A strict-correlation bound on the ground state of three electrons hopping on 11 sites of a face-centred cubic lattice

A finite lattice model has three spin-polarized electrons, at most one per site. With coordinates in units of 1/√2, the sites are A (0,0,0), B (1,1,0), C (0,2,0), D (3,3,0), E (2,1,1), F (1,2,1), G (3,2,1), H (1,1,2), J (0,2,2), K (2,2,2), L (4,2,2). The softened Coulomb pair energy 300/√(r² + 9) is rounded to w = 95, 90, 87, 83, 80, 77, 75, 73, 71, 69, 65 at squared distances r² = 1, 2, 3, 4, 5, 6, 7, 8, 9, 10, 12. A trap 28r² around F gives the rounded site energies v = A 84, B 28, C 28, D 84, E 28, F 0, G 56, H 28, J 28, K 28, L 140. With n_i counting the particles on site i, the Hamiltonian is Ĥ = T + Σ v_i n_i + W, where W is the total repulsion and T hops with amplitude −t = −10 along the bonds AB, BC, BE, BF, CF, DG, EF, EG, EH, EK, FH, FJ, FK, GK, GL, HJ, HK. E₀ is its lowest eigenvalue.

Bounds are rounded outwards (lower ones down, upper ones up). Gaps come from the printed numbers.

The pair energies are
   B  C  D  E  F  G  H  J  K  L
A 95 90 71 87 87 75 87 83 77 65
B    95 83 95 95 87 90 87 87 75
C       80 87 95 80 87 90 83 69
D          87 87 95 77 75 87 87
E             95 95 95 87 95 87
F                90 95 95 95 80
G                   87 80 95 95
H                      95 95 80
J                         90 73
K                            90

Upper bounds. Without hopping, the best configuration (list of occupied sites) is CFK, with repulsion 95 + 83 + 95 = 273 and site energy 56, so E₀ ≤ 329. A trial vector from diagonalizing 165 states gives E₀ ≤ 285.437, with ⟨n⟩ = A 0.01, B 0.36, C 0.43, D 0.01, E 0.34, F 0.54, G 0.16, H 0.25, J 0.50, K 0.40, L 0.002. Gaps are relative to the 43.563 that hopping gains.

Lower bounds. For any potential u, Ĥ = (T + Σ (v_i + u_i) n_i) + (W − Σ u_i n_i). The first part describes free fermions, and is at least the sum of its lowest filled levels, which are rounded down here. The second is classical, and is at least its minimum over the 165 configurations.
1. Take u = 0. The filled levels sum to −21.981 + 14.329 + 19.291 = 11.639. The classical minimum is 221, at AJL. So E₀ ≥ 232.639 (gap 121%).
2. Take u = −v, which leaves bare hopping. The filled levels sum to −40.023 − 17.954 − 13.109 = −71.086. The classical minimum is 273 + 56 = 329, at CFK. So E₀ ≥ 257.914 (gap 63%).
3. Take the mean field of the trial occupations, Σ_{j≠i} w_ij ⟨n_j⟩, rounded and shifted: u = (31, 16, 5, 23, 20, 8, 23, 30, 0, 11, 14). The filled levels sum to −11.028 + 25.491 + 28.504 = 42.967. The classical minimum is 235 − 84 = 151, at ADH. So E₀ ≥ 193.967 (gap 210%).
4. Maximize over u, which is Kohn–Sham theory with the strictly correlated functional, and round: u = (14, 32, 28, 9, 33, 41, 19, 32, 28, 29, 0). The filled levels sum to 13.682 + 44.451 + 49.301 = 107.434. The classical minimum is 259 − 84 = 175, at AFK (tied with 14 others). So E₀ ≥ 282.434 (gap 6.9%).

Before u is rounded, mixtures of the free ground states and of the classical minima share one density, A 0.01, B 0.36, C 0.39, D 0.01, E 0.33, F 0.54, G 0.16, H 0.28, J 0.52, K 0.40, L 0.002 (uncertified). The determinant of the filled levels is itself a trial state, with energy at most 285.8. The gap of 3.003 has two sources: the trial vector lies 0.310 above step 4's sum of levels and 2.693 above its classical minimum. Eight of the vector's likeliest configurations are
configuration | repulsion W | Σu | W − Σu above its minimum | probability
BFK | 95 + 87 + 95 = 277 | 102 | 0 | 0.071
CJK | 90 + 83 + 90 = 263 | 85 | 3 | 0.065
BJK | 87 + 87 + 90 = 264 | 89 | 0 | 0.063
CEJ | 87 + 90 + 87 = 264 | 89 | 0 | 0.063
CFK | 95 + 83 + 95 = 273 | 98 | 0 | 0.061
CEF | 87 + 95 + 95 = 277 | 102 | 0 | 0.059
FJK | 95 + 95 + 90 = 280 | 98 | 7 | 0.056
BEJ | 95 + 87 + 87 = 269 | 93 | 1 | 0.044

Changing the hopping, with u optimized anew and each gap relative to that hopping's gain:
t | E₀ ≥, with u = 0 | E₀ ≥, best u | E₀ ≤ | gap
2 | 269.8 | 324.86 | 325.46 | 17%
5 | 257.7 | 311.32 | 313.57 | 15%
10 | 232.6 | 282.434 | 285.437 | 6.9%
20 | 172.4 | 218.34 | 221.84 | 3.3%
50 | −27.5 | 13.54 | 17.75 | 1.4%
200 | −1081.7 | −1045.21 | −1040.67 | 0.33%